Five strictly correlated dipoles in a dome-shaped dot with a dome-shaped core

In the continuous plane, five dipoles have a density ρ that is the sum of a part ∝ (1 − r²/4)² for r < 2, holding 2, and a part ∝ (1 − r²/100) for r < 10, holding 3. Pairs at distance d repel with w = 1/d³. V is the least mean repulsion of any plan, a joint distribution of the 5 positions with density ρ.

Bounds on V are rounded outwards (lower ones down, upper ones up), and percentages come from the printed numbers unless stated otherwise.

A first bound uses only ∫r²ρ = 2·1 + 3·(100/3) = 102. As Σ_{i<j} d² = 5Σ|r_i|² − |Σr_i|², the mean d² of the 10 pairs is at most (1/2)·102 = 51, and since w is falling and convex in d², V is at least 10 times w at that d²: V ≥ 0.027.

Upper bounds. The mean number N(r) within r is 1, 2, … at r = 0.881, 1.53, 4.28, 6.50. Cut ρ into 2000 thin annuli of equal weight, deal them into 400 equally likely configurations, optimize each one's angles and rotate it at random. Placing dipoles at N(r) = t, 1 + t, 2 + t, … for 0 < t < 1 gives V ≤ 0.4156, the zigzag t, 2 − t, 2 + t, 4 − t, 4 + t gives 0.3197, and annealing the deal gives 0.3100 (4 s).

Lower bounds. Suppose w ≥ g = u(r) + u(r′) + Σ_{l≤L} K_l(r, r′) cos lθ at all radii and mutual angles θ, where each kernel K_l is positive semidefinite. Summed over all pairs and self-pairs, its term is a sum of squared multipole moments, which average at least those of ρ (zero for l > 0). So V ≥ 4∫ρu + ½∬ρρK₀ − ½Σ∫ρK_l(r, r). A semidefinite program finds g in 18 radial splines, and interval arithmetic checks it everywhere, lowering it slightly where needed. Gaps to the best plan are relative to its repulsion:
L | unknowns | V ≥ | gap | time | g at r = r′ = 3
0 | 171 | 0.2440 | 21% | 4 s | 0.00463
1 | 342 | 0.3058 | 1.4% | 7 s | 0.00929 + 0.00486 cos θ
2 | 513 | 0.3064 | 1.2% | 7 s | 0.01045 + 0.00658 cos θ + 0.00069 cos 2θ
3 | 684 | 0.3065 | 1.1% | 7 s | 0.01042 + 0.00653 cos θ + 0.00066 cos 2θ + 0.00006 cos 3θ
4 | 855 | no gain | 1.1% | 9 s | 0.01044 + 0.00645 cos θ + 0.00059 cos 2θ + 0.00008 cos 3θ + 0.00008 cos 4θ
6 | 1197 | 0.3066 | 1.1% | 12 s | 0.01048 + 0.00651 cos θ + 0.00055 cos 2θ + 0.00008 cos 3θ + 0.00012 cos 4θ + 0.00006 cos 5θ
Terms of g under 0.000005 in size are left out.

So 0.3066 ≤ V ≤ 0.3100. What follows is uncertified. In the best plan, multipole fluctuations account for 76% of the unrounded gap (l = 0), 5% (l = 1) and 2% (l = 3). The rest is any other l, w − g on the plan's pairs, and discretization.

The bound's derivative approximates the Kantorovich potential v = δV/δρ; a trap −v would balance the repulsion. The last three columns are averages over the best plan, for a dipole at r and for the count within r:
r | N(r) | ρ | v − v(8.6) | outward force | distance to nearest neighbour | count's variance
0.36 | 0.20 | 0.47 | 0.708 | 0.31 | 1.8 | 0.16
0.65 | 0.59 | 0.40 | 0.608 | 0.39 | 1.7 | 0.24
0.92 | 1.07 | 0.32 | 0.499 | 0.40 | 1.7 | 0.23
1.2 | 1.56 | 0.21 | 0.389 | 0.37 | 1.8 | 0.30
1.6 | 2.06 | 0.080 | 0.262 | 0.28 | 1.9 | 0.36
3 | 2.52 | 0.017 | 0.0688 | 0.057 | 2.9 | 0.33
4.2 | 2.97 | 0.016 | 0.0276 | 0.018 | 4.3 | 0.22
5.3 | 3.45 | 0.014 | 0.0134 | 0.0080 | 5.1 | 0.25
6.3 | 3.91 | 0.012 | 0.00700 | 0.0050 | 5.7 | 0.33
7.4 | 4.39 | 0.0086 | 0.00288 | 0.0031 | 6.8 | 0.38
8.6 | 4.80 | 0.0050 | 0 | 0.0019 | 7.4 | 0.16

How closely the rounded series for g follow w at r = r′ = 3:
θ | w | L = 1 | L = 2 | L = 4 | L = 6
15° | 2.08187 | 0.01398 | 0.01740 | 0.01728 | 0.01738
30° | 0.26703 | 0.01350 | 0.01649 | 0.01628 | 0.01628
45° | 0.08261 | 0.01273 | 0.01510 | 0.01486 | 0.01486
60° | 0.03704 | 0.01172 | 0.01340 | 0.01325 | 0.01335
75° | 0.02052 | 0.01055 | 0.01156 | 0.01158 | 0.01175
90° | 0.01309 | 0.00929 | 0.00976 | 0.00993 | 0.01005
105° | 0.00927 | 0.00803 | 0.00815 | 0.00836 | 0.00838
120° | 0.00713 | 0.00686 | 0.00682 | 0.00696 | 0.00694
150° | 0.00514 | 0.00508 | 0.00510 | 0.00511 | 0.00511
180° | 0.00463 | 0.00443 | 0.00456 | 0.00458 | 0.00450

Each program's dual is a relaxed pair distribution. In any plan 5 + 2⟨Σ_{i<j} cos lθ⟩ is a mean square, but these distributions need to keep it nonnegative only for l ≤ L:
l | L = 1 | L = 2 | L = 4 | L = 6 | plan
1 | 0.5 | 0.4 | 0.4 | 0.4 | 0.5
2 | −7 | 1.6 | 1.4 | 1.5 | 1.4
3 | 10 | 4 | 4 | 4 | 6
4 | 10 | 9 | 8 | 7 | 8
5 | 2.7 | −0.2 | 0.8 | 2.2 | 1.5
6 | 3 | 11 | 12 | 8 | 8

Some of the plan's configurations, as radii and angles from the outermost, with their repulsion before rounding:
9.0 at 0°, 5.1 at 92°, 2.1 at 212°, 1.7 at 322°, 0.26 at 107°: repulsion 0.304
8.5 at 0°, 4.6 at 105°, 3.1 at 243°, 1.3 at 351°, 0.45 at 165°: repulsion 0.279
7.8 at 0°, 5.0 at 102°, 3.7 at 246°, 1.1 at 350°, 0.59 at 167°: repulsion 0.275
6.3 at 0°, 5.8 at 93°, 4.1 at 251°, 0.95 at 159°, 0.71 at 340°: repulsion 0.270
6.6 at 0°, 5.4 at 97°, 4.4 at 252°, 0.83 at 166°, 0.83 at 347°: repulsion 0.266